Frustrating spins 1/2 on a 9-site fragment of the face-centred cubic lattice

All 9 sites have spin s = 1/2. H = Σ J Sᵢ·Sⱼ over 14 bonds:
J = 1 on 1–4, 1–5, 2–5, 3–4, 3–7, 5–6, 7–8, 7–9
J = x on 1–3, 2–6, 4–5, 4–7, 5–7, 8–9
As x rises from 0, bound the first point x* at which the ground state's total spin changes.

Bounds are rounded outwards (lower ones down, upper ones up), and the intercepts and slopes of the states' lines are rounded up. Percentages come from the printed bounds.

Write H = A + xB. For x ≤ 0, Lieb–Mattis applies to the sublattices {1,2,3,6,8,9} and {4,5,7}, of spins 6×1/2 = 3 and 3×1/2 = 3/2, so S = 3/2. Let E be the lowest energy with S = 3/2, and F that of the other 4 sectors. Certified diagonalization (<0.1 s) gives, at x = 0:
S | multiplets | energy ≥ | slope ⟨B⟩ ≤
1/2 | 42 | −3.251 | 0.863
3/2 | 48 | −3.359 | 1.089
5/2 | 27 | −2.194 | 0.839
7/2 | 8 | −0.152 | 1.459
9/2 | 1 | 1.999 | 1.501

Split B into solvable pieces, with S(…) summing spins:
  0.5 S(4,5,7)² ≥ 0.5×(1/2)×(3/2) = 0.375
  S₁·S₃ ≥ −(1/2)×(1/2 + 1) = −0.75
  S₂·S₆ ≥ −(1/2)×(1/2 + 1) = −0.75; likewise S₈·S₉
Subtract the squares' s(s+1) terms, 1.5×0.75 = 1.125. So B ≥ 0.375 − 0.75 − 2×0.75 − 1.125 = −3. By Weyl, F ≥ −3.251 − 3x while E's state at x = 0 gives E ≤ −3.358 + 1.089x, so x* ≥ 0.107/4.089 ≥ 0.0261.

E and F are concave, so they lie above their chords and below their states' lines ⟨A⟩ + x⟨B⟩. The spin holds while one of E's lines is under F's chords, and has changed once one of F's lines is under E's chords. A coarse scan first finds the spin changed at x = 0.5, so start there.
x = 0.5: E ≥ −2.877 with line −3.285 + 0.818x, and F ≥ −2.898 (S = 1/2) with line −3.164 + 0.535x.
  −3.285 + 0.818x minus F's chord is −0.034 at 0 and 0.022 at 0.5, so x* ≥ 0.5×0.034/0.056 ≥ 0.30.
  −3.164 + 0.535x minus E's chord is 0.195 at 0 and −0.0195 at 0.5, so x* ≤ 0.5×0.195/0.2145 ≤ 0.46.
x = 0.4: E ≥ −2.962 with line −3.314 + 0.882x, and F ≥ −2.955 (S = 1/2) with line −3.198 + 0.61x.
  [0, 0.4] is safe: at worst, at 0.4, −2.961 < −2.955.
  −3.314 + 0.882x minus F's chord is −0.0062 at 0.4 and 0.025 at 0.5, so x* ≥ 0.4 + 0.1×0.0062/0.0312 ≥ 0.419.
  −3.198 + 0.61x minus E's chord is 0.008 at 0.4 and −0.016 at 0.5, so x* ≤ 0.4 + 0.1×0.008/0.024 ≤ 0.434.
x = 0.44: E ≥ −2.9271 with line −3.3039 + 0.8564x, and F ≥ −2.9307 (S = 1/2) with line −3.1857 + 0.58x.
  −3.3039 + 0.8564x minus F's chord is −0.00634 at 0.4 and 0.003616 at 0.44, so x* ≥ 0.4 + 0.04×0.00634/0.009956 ≥ 0.4254.
  −3.1857 + 0.58x minus E's chord is 0.0083 at 0.4 and −0.0034 at 0.44, so x* ≤ 0.4 + 0.04×0.0083/0.0117 ≤ 0.4284.
x = 0.427: E ≥ −2.9383 with line −3.3074 + 0.8647x, and F ≥ −2.9383 (S = 1/2) with line −3.1899 + 0.5896x.
  −3.3039 + 0.8564x minus F's chord is −0.00634 at 0.4 and 0.0000828 at 0.427, so x* ≥ 0.4 + 0.027×0.00634/0.0064228 ≥ 0.4266.
  −3.1899 + 0.5896x minus E's chord is 0.0001592 at 0.427 and −0.003376 at 0.44, so x* ≤ 0.427 + 0.013×0.0001592/0.0035352 ≤ 0.4276.

So 0.4266 ≤ x* ≤ 0.4276. The width is 0.23% of the lower end, and Weyl's bound reached 6.1% of that end. To first order in x, S = 1/2 would cross at (−3.251 + 3.359)/(1.089 − 0.863) ≈ 0.478. Classical spins start to cant near 0.140. Further diagonalization finds a ground state with S = 1/2 at x = 0.429, 0.5, 1, 1.5, 2, 3, 5 and 10.